Barta's rule for the t–J model on the complete graph of five sites

The bonds ⟨ij⟩ are 1–2, 1–3, 1–4, 1–5, 2–3, 2–4, 2–5, 3–4, 3–5, 4–5. N electrons, at most one to a site, hop with amplitude −t and interact by Σ J(Sᵢ·Sⱼ − nᵢnⱼ/4). Does Barta's rule, that E₀ ≥ min Hψ/ψ for positive ψ, apply to the lowest level E₀ of the sector named? Enclose that level.
  (a) N = 4; t = 1; J = 1; Sᶻ = 0; even under the site swap (1 2)(3 4), even under the site swap (1 3)(2 4) and even under ↑ ↔ ↓
  (b) N = 4; t = −1; J = 6; Sᶻ = 0; even under the site swap (1 2)(3 4), even under the site swap (1 3)(2 4) and even under ↑ ↔ ↓
  (c) N = 4; t = −1; J = 2; Sᶻ = 0; even under the site swap (1 2)(3 4), even under the site swap (1 3)(2 4) and even under ↑ ↔ ↓
  (d) N = 4; t = 1; J = 4; Sᶻ = 0; even under the site swap (1 2)(3 4), even under the site swap (1 3)(2 4) and even under ↑ ↔ ↓

Bounds are rounded outwards (lower ones down, upper ones up).

(a) Label an empty site 0, and order the creation operators by site, ↑ before ↓. A symmetry relabels them, and reordering gives a sign. The amplitudes (with their weights) are ψ₁ on ↑↑↓↓0 (2), ψ₂ on ↑↑↓0↓ (8), ψ₃ on ↑↓↑↓0 (2), ψ₄ on ↑↓↑0↓ (8), ψ₅ on ↑↓↓↑0 (2), ψ₆ on ↑↓↓0↑ (8). The weight w counts the configurations that share an amplitude, up to a sign. H is symmetric for the squared norm Σ wψ², and ⟨H⟩ = Σ wψ(Hψ)/Σ wψ². Now
  (Hψ)₁ = −2ψ₁ − 4ψ₂ + ψ₃ + ψ₅
  (Hψ)₂ = −ψ₁ − ψ₂ + 2ψ₄ + 2ψ₆
  (Hψ)₃ = ψ₁ − 2ψ₃ − 4ψ₄ + ψ₅
  (Hψ)₄ = 2ψ₂ − ψ₃ − ψ₄ + 2ψ₆
  (Hψ)₅ = ψ₁ + ψ₃ − 2ψ₅ − 4ψ₆
  (Hψ)₆ = 2ψ₂ + 2ψ₄ − ψ₅ − ψ₆
The rule needs every off-diagonal element of H to be negative or zero. Around ψ₃ → ψ₁ → ψ₅ → ψ₃ the elements are 1, 1, 1. An odd number are positive, and changing the signs of amplitudes keeps the elements' product. So they cannot all be made negative, and the rule does not apply.

For an upper bound, ψ = (4, 2, −2, −1, −2, −1) has Hψ = (−20, −10, 10, 5, 10, 5) and ⟨H⟩ = (−160 − 160 − 40 − 40 − 40 − 40)/(32 + 32 + 8 + 8 + 8 + 8) = −5. Yet (3, 1, 3, 1, 3, 1) goes to (−4, 0, −4, 0, −4, 0), from which the rule would give the false E₀ ≥ −4/3.

Making every off-diagonal element negative can only lower E₀, as replacing ψ by |ψ| shows, and then the rule holds. That matrix maps (11, 7, 11, 7, 11, 7) to (−72, −46, −72, −46, −72, −46), so E₀ ≥ −46/7 ≥ −6.5715. Completing squares keeps the signs:
  ⟨ψ|H + 5|ψ⟩ = (2/3)(3ψ₁ − 4ψ₂ + ψ₃ + ψ₅)² + (1/3)(2ψ₂ + 4ψ₃ − 6ψ₄ + ψ₅)² + 2(2ψ₂ + 2ψ₄ − ψ₅ + 4ψ₆)² + 3(2ψ₂ + 2ψ₄ + ψ₅)² ≥ 0,
so E₀ ≥ −5. The bounds meet, so E₀ = −5.

(b) Now
  (Hψ)₁ = −12ψ₁ + 4ψ₂ + 6ψ₃ + 6ψ₅
  (Hψ)₂ = ψ₁ − 13ψ₂ + 5ψ₄ + 5ψ₆
  (Hψ)₃ = 6ψ₁ − 12ψ₃ + 4ψ₄ + 6ψ₅
  (Hψ)₄ = 5ψ₂ + ψ₃ − 13ψ₄ + 5ψ₆
  (Hψ)₅ = 6ψ₁ + 6ψ₃ − 12ψ₅ + 4ψ₆
  (Hψ)₆ = 5ψ₂ + 5ψ₄ + ψ₅ − 13ψ₆
Around ψ₃ → ψ₁ → ψ₅ → ψ₃ the elements are 6, 6, 6, so again the rule does not apply.

For an upper bound, ψ = (2, −1, 0, 0, −2, 1) has Hψ = (−40, 20, 0, 0, 40, −20) and ⟨H⟩ = (−160 − 160 − 160 − 160)/(8 + 8 + 8 + 8) = −20. Yet (3, 1, 3, 1, 3, 1) goes to (4, 0, 4, 0, 4, 0), from which the rule would give the false E₀ ≥ 0.

With its off-diagonal elements made negative, H maps (5, 2, 5, 2, 5, 2) to (−128, −51, −128, −51, −128, −51), so E₀ ≥ −128/5 = −25.6. Better,
  ⟨ψ|H + 20|ψ⟩ = (4ψ₁ + 2ψ₂ + 3ψ₃ + 3ψ₅)² + (1/7)(−6ψ₂ + 7ψ₃ + 8ψ₄ + 3ψ₅)² + (8/35)(−3ψ₂ − 3ψ₄ + 5ψ₅ + 7ψ₆)² + (224/5)(ψ₂ + ψ₄ + ψ₆)² ≥ 0,
so E₀ ≥ −20. The bounds meet, so E₀ = −20.

(c) Now
  (Hψ)₁ = −4ψ₁ + 4ψ₂ + 2ψ₃ + 2ψ₅
  (Hψ)₂ = ψ₁ − 5ψ₂ + ψ₄ + ψ₆
  (Hψ)₃ = 2ψ₁ − 4ψ₃ + 4ψ₄ + 2ψ₅
  (Hψ)₄ = ψ₂ + ψ₃ − 5ψ₄ + ψ₆
  (Hψ)₅ = 2ψ₁ + 2ψ₃ − 4ψ₅ + 4ψ₆
  (Hψ)₆ = ψ₂ + ψ₄ + ψ₅ − 5ψ₆
Around ψ₃ → ψ₁ → ψ₅ → ψ₃ the elements are 2, 2, 2, so again the rule does not apply.

For an upper bound, ψ = (0, 0, −2, 1, 2, −1) has Hψ = (0, 0, 16, −8, −16, 8) and ⟨H⟩ = (−64 − 64 − 64 − 64)/(8 + 8 + 8 + 8) = −8. Yet (3, 1, 3, 1, 3, 1) goes to (4, 0, 4, 0, 4, 0), from which the rule would give the false E₀ ≥ 0.

With its off-diagonal elements made negative, H maps (5, 2, 5, 2, 5, 2) to (−48, −19, −48, −19, −48, −19), so E₀ ≥ −48/5 = −9.6. Better,
  ⟨ψ|H + 8|ψ⟩ = 2(2ψ₁ + 2ψ₂ + ψ₃ + ψ₅)² + (2/3)(−2ψ₂ + 3ψ₃ + 4ψ₄ + ψ₅)² + (4/3)(−ψ₂ − ψ₄ + 2ψ₅ + 3ψ₆)² + 12(ψ₂ + ψ₄ + ψ₆)² ≥ 0,
so E₀ ≥ −8. The bounds meet, so E₀ = −8.

(d) Now
  (Hψ)₁ = −8ψ₁ − 4ψ₂ + 4ψ₃ + 4ψ₅
  (Hψ)₂ = −ψ₁ − 7ψ₂ + 5ψ₄ + 5ψ₆
  (Hψ)₃ = 4ψ₁ − 8ψ₃ − 4ψ₄ + 4ψ₅
  (Hψ)₄ = 5ψ₂ − ψ₃ − 7ψ₄ + 5ψ₆
  (Hψ)₅ = 4ψ₁ + 4ψ₃ − 8ψ₅ − 4ψ₆
  (Hψ)₆ = 5ψ₂ + 5ψ₄ − ψ₅ − 7ψ₆
Around ψ₃ → ψ₁ → ψ₅ → ψ₃ the elements are 4, 4, 4, so again the rule does not apply.

For an upper bound, ψ = (4, 2, −2, −1, −2, −1) has Hψ = (−56, −28, 28, 14, 28, 14) and ⟨H⟩ = (−448 − 448 − 112 − 112 − 112 − 112)/(32 + 32 + 8 + 8 + 8 + 8) = −14. Yet (3, 1, 3, 1, 3, 1) goes to (−4, 0, −4, 0, −4, 0), from which the rule would give the false E₀ ≥ −4/3.

With its off-diagonal elements made negative, H maps (11, 7, 11, 7, 11, 7) to (−204, −130, −204, −130, −204, −130), so E₀ ≥ −130/7 ≥ −18.5715. Better,
  ⟨ψ|H + 14|ψ⟩ = (4/3)(3ψ₁ − 2ψ₂ + 2ψ₃ + 2ψ₅)² + (4/15)(4ψ₂ + 5ψ₃ − 6ψ₄ + 2ψ₅)² + (4/35)(4ψ₂ + 4ψ₄ + 7ψ₅ − 10ψ₆)² + (312/7)(ψ₂ + ψ₄ + ψ₆)² ≥ 0,
so E₀ ≥ −14. The bounds meet, so E₀ = −14.